Bounds on the spin states of two spin-1/2 ions joined by two ligands at 90°

The cluster has six orbitals and 10 electrons, with model parameters in eV:
- ions A and B: orbital d₁ at ε = −3; U = 5
- ligands L and M: orbitals x and y at ε = −6; U = 4, J = 1.2
Each atom has Σ εᵢnᵢ + U Σ nᵢ↑nᵢ↓, plus Kanamori's (U − 5J/2)nᵢnⱼ − 2J Sᵢ·Sⱼ + J(c†ᵢ↑c†ᵢ↓cⱼ↓cⱼ↑ + h.c.) for each pair of its orbitals. The hopping −t Σσ (c†ᵢσ cⱼσ + h.c.) has t = 0.71 for A(d₁)–L(x), A(d₁)–L(y), B(d₁)–L(y), A(d₁)–M(x), A(d₁)–M(y) and B(d₁)–M(y); t = −0.71 for B(d₁)–L(x) and B(d₁)–M(x).

E(S) is this finite model's lowest energy with total spin S, measured from −30 eV, the rounded minimum without hopping. Which spin is lowest, and how much of the Hilbert space does a proof need?

Bounds are rounded outwards (lower ones down, upper ones up, after a tiny safety margin that can shift even round values). Unless stated otherwise, differences and percentages come from the printed numbers, and those marked ≤ are rounded up.

Write n(s) for an atom with n electrons and spin s. The atomic multiplets used below are
- A and B: 0(0) at 0; 1(1/2) at −3; 2(0) at −1
- L and M: 2(1) at −11.6; 2(0) at −9.2 and −6.8; 3(1/2) at −12; 4(0) at −12

Sort the states of spin S into classes by the multiplet on each atom, merging classes that differ by a symmetry of the bond pattern. If a state's parts have lengths xₖ, then ⟨H⟩ ≥ Σ fₖxₖ² − 2Σ τₖₗxₖxₗ, where fₖ is class k's atomic energy and τₖₗ, for l < k, is the norm of the hopping between two classes. So this comparison matrix's lowest eigenvalue bounds E(S) from below. The matrix has six classes for S = 0 and four classes for S = 1.

class | A L M B | f | τ to earlier rows, S = 0 | τ to earlier rows, S = 1 | x² at the bound, S = 1 | true weight
1 | 1(1/2) 4(0) 4(0) 1(1/2) | 0 | – | – | 0.625 | 0.625
2 | 2(0) 4(0) 3(1/2) 1(1/2) | 2 | 2.01 to 1 | 2.01 to 1 | 0.333 | 0.333
3 | 2(0) 3(1/2) 3(1/2) 2(0) | 4 | 1.42 to 2 | 1.42 to 2 | 0.022 | 0.022
4 | 2(0) 4(0) 2(1) 2(0) | 4.4 | no such state | 1.42 to 2 | 0.020 | 0.020
5 | 2(0) 4(0) 4(0) 0(0) | 5 | 2.01 to 2 | no such state | – | –
6 | 2(0) 4(0) 2(0) 2(0) | 6.8 | 1.42 to 2 | no such state | – | –
7 | 2(0) 4(0) 2(0) 2(0) | 9.2 | 1.42 to 2 | no such state | – | –

With their entries unrounded, the matrices' lowest eigenvalues are at least −1.7195 and −1.4652. Next, keep all states below a cut in f. Alone they give an upper bound. Keeping their coupling to the rest, whose own block is replaced by floors from its comparison matrix, gives a lower bound. For S = 1 the cuts keep 1, 9 and 15 of 15 states. The last row is a verified diagonalization, and the others took 0.06 s in all.

method | E(0) | E(1)
classes by charge alone | ≥ −1.649 | ≥ −1.466
classes by multiplet | ≥ −1.720 | ≥ −1.466
cut at 1 eV | [−1.720, 0.001] | [−1.466, 0.001]
cut at 3 eV | [−1.433, −1.243] | [−1.466, −1.243]
cut at 6 eV | [−1.433, −1.354] | [−1.466, −1.465]
all states | [−1.4322, −1.4321] | [−1.4652, −1.4651]

For S = 1 the multiplet bound is tight to 10⁻⁶ eV before rounding. Finer classes needn't help: for S = 0, splitting the charge classes by multiplet lowers the bound. The ground state is a triplet, and the singlet is 32.9 to 33.1 meV higher. Given its upper bound, the rows down to the cut at 3 eV already exclude the other spin shown. Comparing the bounds by multiplet with each other would wrongly favour S = 0.

With every hopping scaled, the bound by multiplet and a numerical eigenvector give these brackets.

factor | E(0) | E(1) | width/|E(1)|
0.25 | [−0.1252, −0.1215] | [−0.12214, −0.12213] | ≤0.01%
0.5 | [−0.488, −0.445] | [−0.45128, −0.45127] | ≤0.01%
1.5 | [−3.289, −2.624] | [−2.69050, −2.69049] | ≤0.01%
2 | [−4.994, −3.904] | [−4.00053, −4.00052] | ≤0.01%